Casimir bounds for Mn₁₂ as a square prism with all its sides capped

All 12 sites are Mn³⁺ (s = 2). H = Σ J Sᵢ·Sⱼ over 28 bonds (model values, cm⁻¹):
J = 20 on 1–2, 1–4, 1–5, 2–3, 2–6, 3–4, 3–7, 4–8, 5–6, 5–8, 6–7, 7–8
J = 6 on 1–9, 1–12, 2–9, 2–10, 3–10, 3–11, 4–11, 4–12, 5–9, 5–12, 6–9, 6–10, 7–10, 7–11, 8–11, 8–12
Bound E₀, the lowest of its 2.4×10⁸ energies, by splitting H into solvable pieces.

Bounds are rounded outwards (lower ones down, upper ones up). Gaps, the slack and its shares come from the printed numbers.

If H is a sum of pieces, E₀ is at least the sum of their lowest eigenvalues. S(A) sums the spins on the sites A, so S(A)² = Σ s(s+1) + 2Σ Sᵢ·Sⱼ. Two such spins of sizes a and b, coupled to c (written a ⊗ b → c), have S(A)·S(B) = [c(c+1) − a(a+1) − b(b+1)]/2. Images are under the 16 symmetries generated by (2 4)(6 8)(9 12)(10 11), (1 2)(3 4)(5 6)(7 8)(10 12) and (1 5)(2 6)(3 7)(4 8).

Minimizing each bond, E₀ ≥ −12×20×2×(2 + 1) − 16×6×2×(2 + 1) = −2016. That would need S₁·S(2,4,5,9,12) = −5×6 = −30, below its minimum −22.

A star is a site with some of its neighbours. A linear program shares the couplings among stars:
  6 S₁·S(2,4,5,9,12) ≥ −6×2×(10 + 1) = −132 [8 images]
  4 S₁·S(2,4,5) ≥ −4×2×(6 + 1) = −56 [8 images]
Pairs in several pieces get their full J: 2×6 + 2×4 = 20 on 1–2, 1–5 (and pairs equivalent by symmetry). So E₀ ≥ −8×132 − 8×56 = −1504. No weights do better: ⟨Sᵢ·Sⱼ⟩ = −4 on 1–2, 1–9; −6 on 1–5 (and images) obeys all such inequalities at this energy. But it makes S(1,5,9)² = 18 + 2×(−6 − 2×4) = −10, below its minimum 0.

Adding triangles:
  8 S₁·S(2,4,5) ≥ −8×2×(6 + 1) = −112 [8 images]
  2 S(1,2,9)² ≥ 0 [8 images]
  S(1,5,9)² ≥ 0 [8 images]
Pairs in several pieces get their full J: 2×8 + 4 = 20 on 1–2; 2×8 + 2×2 = 20 on 1–5; 4 + 2 = 6 on 1–9 (and pairs equivalent by symmetry). Subtract the squares' s(s+1) terms, 72×6 = 432. So E₀ ≥ −8×112 − 432 = −1328. Bicliques such as S(1,6)·S(2,5,9) gain nothing.

S(A)², S(B)² and S(A)·S(B) commute, so mixed pieces are solvable too, bonded or not:
  −0.1 S(1,2,5)·S(4,7,11) + 0.075 S(1,2,5)² + 0.025 S(4,7,11)² is least at 0 ⊗ 0 → 0: −0.1×0 + 0.075×0 + 0.025×0 = 0 [16 images]
  −0.05 S(1,9)·S(3,6,7,10) + 0.025 S(3,6,7,10)² is least at 4 ⊗ 4 → 8: −0.05×16 + 0.025×20 = −0.3 [16 images]
  −0.05 S(9,10)·S(1,2,3,4) + 0.075 S(1,2,3,4)² is least at 4 ⊗ 1 → 5: −0.05×4 + 0.075×2 = −0.05 [8 images]
  −0.2 S(9,10)·S(1,4,7,8) + 0.05 S(9,10)² + 0.125 S(1,4,7,8)² is least at 0 ⊗ 0 → 0: −0.2×0 + 0.05×0 + 0.125×0 = 0 [8 images]
  3.8 S₁·S(2,4,5,9) + 0.575 S(2,4,5,9)² is least at 2 ⊗ 6 → 4: 3.8×(−14) + 0.575×42 = −29.05 [16 images]
  1.75 S₁·S(2,4,5) − 1.05 S(2,4,5)² is least at 2 ⊗ 6 → 4: 1.75×(−14) − 1.05×42 = −68.6 [8 images]
  −0.9 S₁·S₆ ≥ −0.9×2×2 = −3.6; likewise S₁·S₈, S₂·S₅, S₂·S₇, S₃·S₆, S₃·S₈, S₄·S₅ and S₄·S₇
  0.1 S₁·S₇ ≥ −0.1×2×(2 + 1) = −0.6; likewise S₂·S₈, S₃·S₅ and S₄·S₆
Pairs in several pieces get their full J: 4×3.8 + 2×1.75 + 2×0.25 + 6×0.15 + 2×0.05 − 2×0.1 = 20 on 1–2; 4×1.15 + 4×0.15 − 4×0.05 − 8×0.1 − 2×2.1 = 0 on 1–3; 4×3.8 + 2×1.75 + 2×0.25 + 4×0.15 + 4×0.05 = 20 on 1–5; 4×1.15 + 2×0.25 + 2×0.15 + 4×0.05 − 2×0.05 − 4×0.1 − 0.9 − 2×2.1 = 0 on 1–6; 2×0.25 + 0.1 − 4×0.05 − 4×0.1 = 0 on 1–7; 3.8 + 2×1.15 + 5×0.05 − 3×0.05 − 0.2 = 6 on 1–9; 1.15 − 5×0.05 − 3×0.1 − 3×0.2 = 0 on 1–10; 2×0.1 − 4×0.05 = 0 on 9–10 (and pairs equivalent by symmetry). Subtract the squares' s(s+1) terms, 25.2×6 = 151.2. So E₀ ≥ −16×0.3 − 8×0.05 − 16×29.05 − 8×68.6 − 8×3.6 − 4×0.6 − 151.2 = −1201.2.

Any state's mean energy bounds E₀ from above. A collinear state with 2, 4, 5, 7 down frustrates 1–9, 1–12, 3–10, 3–11, 6–9, 6–10, 8–11, 8–12 and gives −12×80 − 8×24 + 8×24 = −960. In a coupled state Sᵢ acts as gᵢS(A) (projection theorem), with g = 1 at first. Joining A to B adds the energy K times the product S(A)·S(B), where K = Σ J gᵢgⱼ over the bonds between them:
  Align S(1,3,6,8) to 8: g = 1/4.
  Align S(2,4,5,7) to 8: g = 1/4.
  Align S(9,10,11,12) to 8: g = 1/4.
  S(1,3,6,8) with S(2,4,5,7), 8 ⊗ 8 → 1: product (2 − 72 − 72)/2 = −71, K = 12×20×(1/4)×(1/4) = 15, energy −1065; g scales by 1/2 and 1/2.
  S(1…8) with S(9,10,11,12), 1 ⊗ 8 → 7: product (56 − 2 − 72)/2 = −9, K = 16×6×(1/8)×(1/4) = 3, energy −27.
So E₀ ≤ −1065 − 27 = −1092, with S = 7.

method | certified E₀ | relative gap to −1115.0
28 bonds | ≥ −2016.0 | 81%
+ 252 stars | ≥ −1504.0 | 35%
+ 16 triangles | ≥ −1328.0 | 19%
+ 34 bicliques | ≥ −1328.0 | 19%
84 pieces as above | ≥ −1201.2 | 7.7%
best mixed pieces found on pairs, ≤ 6 connected sites, stars or bicliques (0.1 s) | ≥ −1193.0 | 7.0%
SDP, ⟨O†O⟩ ≥ 0 for O linear in the spins (9 moments, <0.1 s) | ≥ −1468.9 | 32%
SDP, O quadratic (189 moments, 0.3 s) | ≥ −1124.2 | 0.83%
collinear | ≤ −960.0 | 14%
coupled | ≤ −1092.0 | 2.1%
matrix-product state (80 multiplets kept, S = 7, 8 s) | ≤ −1115.0 | 0

Uncertified ⟨Sᵢ·Sⱼ⟩, averaged over images, in the matrix-product state (coupled state in brackets): −4.52 (−4.44) on 1–2, −4.52 (−4.44) on 1–5, −0.32 (−0.28) on 1–9. The last split's slack, −1115 + 1201.2 = 86.2, divides among its pieces by how far their means in that state (from unrounded correlations) exceed their minima:
piece | mean | minimum | share with images
3.8 S₁·S(2,4,5,9) + 0.575 S(2,4,5,9)² | −26.55 | −29.05 | 46%
−0.2 S(9,10)·S(1,4,7,8) + 0.05 S(9,10)² + 0.125 S(1,4,7,8)² | 2.0 | 0 | 19%
1.75 S₁·S(2,4,5) − 1.05 S(2,4,5)² | −67.06 | −68.6 | 14%
−0.1 S(1,2,5)·S(4,7,11) + 0.075 S(1,2,5)² + 0.025 S(4,7,11)² | 0.54 | 0 | 10%
−0.05 S(1,9)·S(3,6,7,10) + 0.025 S(3,6,7,10)² | −0.05 | −0.3 | 5%
−0.05 S(9,10)·S(1,2,3,4) + 0.075 S(1,2,3,4)² | 0.36 | −0.05 | 4%
−0.9 S₁·S₆ | −3.49 | −3.6 | 1%
0.1 S₁·S₇ | −0.38 | −0.6 | 1%